Bounds on ground-state correlations in the Hubbard model on the chain at n = 1/2

Spin-½ electrons move on an infinite one-dimensional lattice. The bonds are j–(j+1). Each site has two bonds.

  H = −Σ_bonds t T_ij + Σ_sites U d_i,

with T_ij = Σ_σ (c†_iσ c_jσ + h.c.), n_i = n_i↑ + n_i↓ and d_i = n_i↑ n_i↓. Here t = 1 and U = 6. There are n = 1/2 electrons per site, and e is the ground-state energy per site. What can be proved about ⟨d_0⟩ and ⟨T_01⟩ and about other local means, in any ground state averaged over the translations and point symmetries of H?

Bounds and proved ranges are rounded outwards (lower ends down, upper ends up), and a tiny safety margin can shift even round values. Percentages and ratios come from the printed numbers.

Averaging also over spin rotations changes none of the means bounded here. The state's expectation values (moments) have the given density, and obey four more kinds of constraint. Minimizing and maximizing a mean over all symmetric moments that do so is a semidefinite program, whose dual certifies the range.

Positivity: ⟨O†O⟩ ≥ 0 for every O on one bond, and for all linear combinations of the following. Operators are taken from windows: those of radius 0 to 7, counted in bonds, around the site 0 hold 1, 3, 5, 7, 9, 11, 13 and 15 sites. The largest supplies c_i; b_i. That of radius 6 supplies S_i; {n_i, n_i²}; c_i c_i; c†_i c_j; c_i c_j; ñ_i c_j; S_i c_j; c†_i c_j c_j; S_i S_j. Here a pair i, j is a bond; ñ_i = n_i − 1; b_iσ = (2n_i,−σ − 1)c_iσ; S is the spin. Adjoints and all spin components are included. These involve 670 moments and give e ≥ −0.7626.

Energy: a ground state lies below every trial state. Uncorrelated sites, filled at random so as to minimize just the on-site terms, have energy 0. A Hartree–Fock state (local spins up to 0.25, a net spin of 0.25 per site) gives e ≤ −0.6366. Matrix-product states of bond dimension 16, 40 and 100 give e ≤ −0.7264, −0.7284 and −0.7288. So the moments' energy is held below −0.7288.

Stationarity: ⟨[H, O]⟩ = 0 for every number-conserving O. A search among O of low degree gave 16 independent equations with no new moments, raising the bound to −0.7606. An example follows. We write P_ij = c†_i↑ c†_i↓ c_j↓ c_j↑ + h.c., X_ij = Σ_σ (c†_iσ c_jσ + h.c.) n_i,−σ, Y_ij = Σ_σ (c†_iσ c_jσ + h.c.)(n_i,−σ − n_j,−σ)², S_ij = ½ c†_i σ c_j + h.c. (σ being the Pauli matrices) and R_kij = c†_k↑ c†_k↓ (c_i↓ c_j↑ + c_j↓ c_i↑) + h.c.
O = Σ_σ n_i,−σ c†_iσ c_jσ − h.c., with i = 2, j = 1, gives after merging equivalent terms
  4⟨d_1⟩ − ⟨n_1 n_2⟩ + 4⟨S_1·S_2⟩ + 2⟨P_12⟩ + 3⟨Y_12⟩ + ⟨X_02⟩ − 0.5⟨n_2 T_13⟩ + 2⟨S_2·S_13⟩ + ⟨R_213⟩ = 0.
From the best trial state's unrounded means these terms are about 0.05, −0.16, −0.33, 0.04, 0.58, 0.08, −0.06, −0.30 and 0.10, which cancel to two decimals. Without stationarity, the moments found at the lowest and highest ⟨d_0⟩ make it −0.43 and 0.46.

Stability: the state is a ground state of H − μN for some chemical potential μ, so ⟨O†[H − μN, O]⟩ ≥ 0. This is imposed for linear combinations of one-site operators from the window of radius 6. Since μ is unknown, they have to conserve N. For Hermitian O it is the sum rule ⟨[O, [H, O]]⟩ ≥ 0:
  O = d_0 gives 2⟨X_01⟩ ≥ 0;
  O = n_0 gives 2⟨T_01⟩ ≥ 0.

The table has the proved ranges as constraints are added, and then as some are weakened again.
constraints | ⟨d_0⟩ | ⟨T_01⟩ | seconds
single bonds and energy | 0.0000 to 0.0453 | 0.728 to 1.001 | <0.1
positivity and energy | 0.0004 to 0.0231 | 0.731 to 0.868 | 6
+ stationarity | 0.0041 to 0.0161 | 0.753 to 0.826 | 6
+ stability | 0.0041 to 0.0161 | 0.753 to 0.826 | 6
all four, with the mean-field ceiling −0.6366 | 0.0000 to 0.0292 | 0.636 to 0.826 | 5
no energy ceiling | 0.0000 to 0.2501 | −0.001 to 0.826 | 4
no energy ceiling and no stability | 0.0000 to 0.2501 | −0.777 to 0.826 | 5
For ⟨d_0⟩, stationarity narrows the range by 47%. With no ceiling it is 21 times as wide. For ⟨T_01⟩, stationarity narrows the range by 47%. With no ceiling it is 11 times as wide, and there stability cuts 48% of the range.

With all constraints, the proved ranges are these, beside uncertified values.
mean | bonds apart | proved range | best trial state | mean field
⟨d_0⟩ | 0 | 0.0041 to 0.0161 | 0.0113 | 0.0000
⟨T_01⟩ | 1 | 0.753 to 0.826 | 0.797 | 0.637
⟨T_02⟩ | 2 | 0.276 to 0.591 | 0.499 | 0.000
⟨T_03⟩ | 3 | −0.112 to 0.323 | 0.226 | −0.212
⟨T_04⟩ | 4 | −0.309 to 0.184 | −0.004 | 0.000
⟨S_0·S_1⟩ | 1 | −0.106 to −0.026 | −0.081 | 0.037
⟨S_0·S_2⟩ | 2 | −0.160 to 0.054 | −0.073 | 0.063
⟨S_0·S_3⟩ | 3 | −0.186 to 0.175 | −0.013 | 0.060
⟨S_0·S_4⟩ | 4 | −0.185 to 0.185 | 0.013 | 0.063
⟨n_0 n_1⟩ | 1 | 0.113 to 0.188 | 0.158 | 0.149
⟨n_0 n_2⟩ | 2 | 0.159 to 0.294 | 0.232 | 0.250
⟨n_0 n_3⟩ | 3 | 0.154 to 0.338 | 0.242 | 0.239
⟨n_0 n_4⟩ | 4 | 0.150 to 0.342 | 0.247 | 0.250
⟨P_01⟩ | 1 | 0.000 to 0.027 | 0.018 | 0.000
⟨P_02⟩ | 2 | −0.012 to 0.027 | 0.008 | 0.000
⟨P_03⟩ | 3 | −0.023 to 0.027 | 0.001 | 0.000

The sign of the spin correlation is antiferromagnetic for ⟨S_0·S_1⟩, and left open for ⟨S_0·S_2⟩, ⟨S_0·S_3⟩ and ⟨S_0·S_4⟩. The ranges exclude the mean-field value of ⟨d_0⟩, ⟨T_01⟩, ⟨T_02⟩, ⟨T_03⟩, ⟨S_0·S_1⟩ and ⟨S_0·S_2⟩. The energy itself is known to 4.4% of the 0.7288 gained over the uncorrelated sites: −0.7606 ≤ e ≤ −0.7288.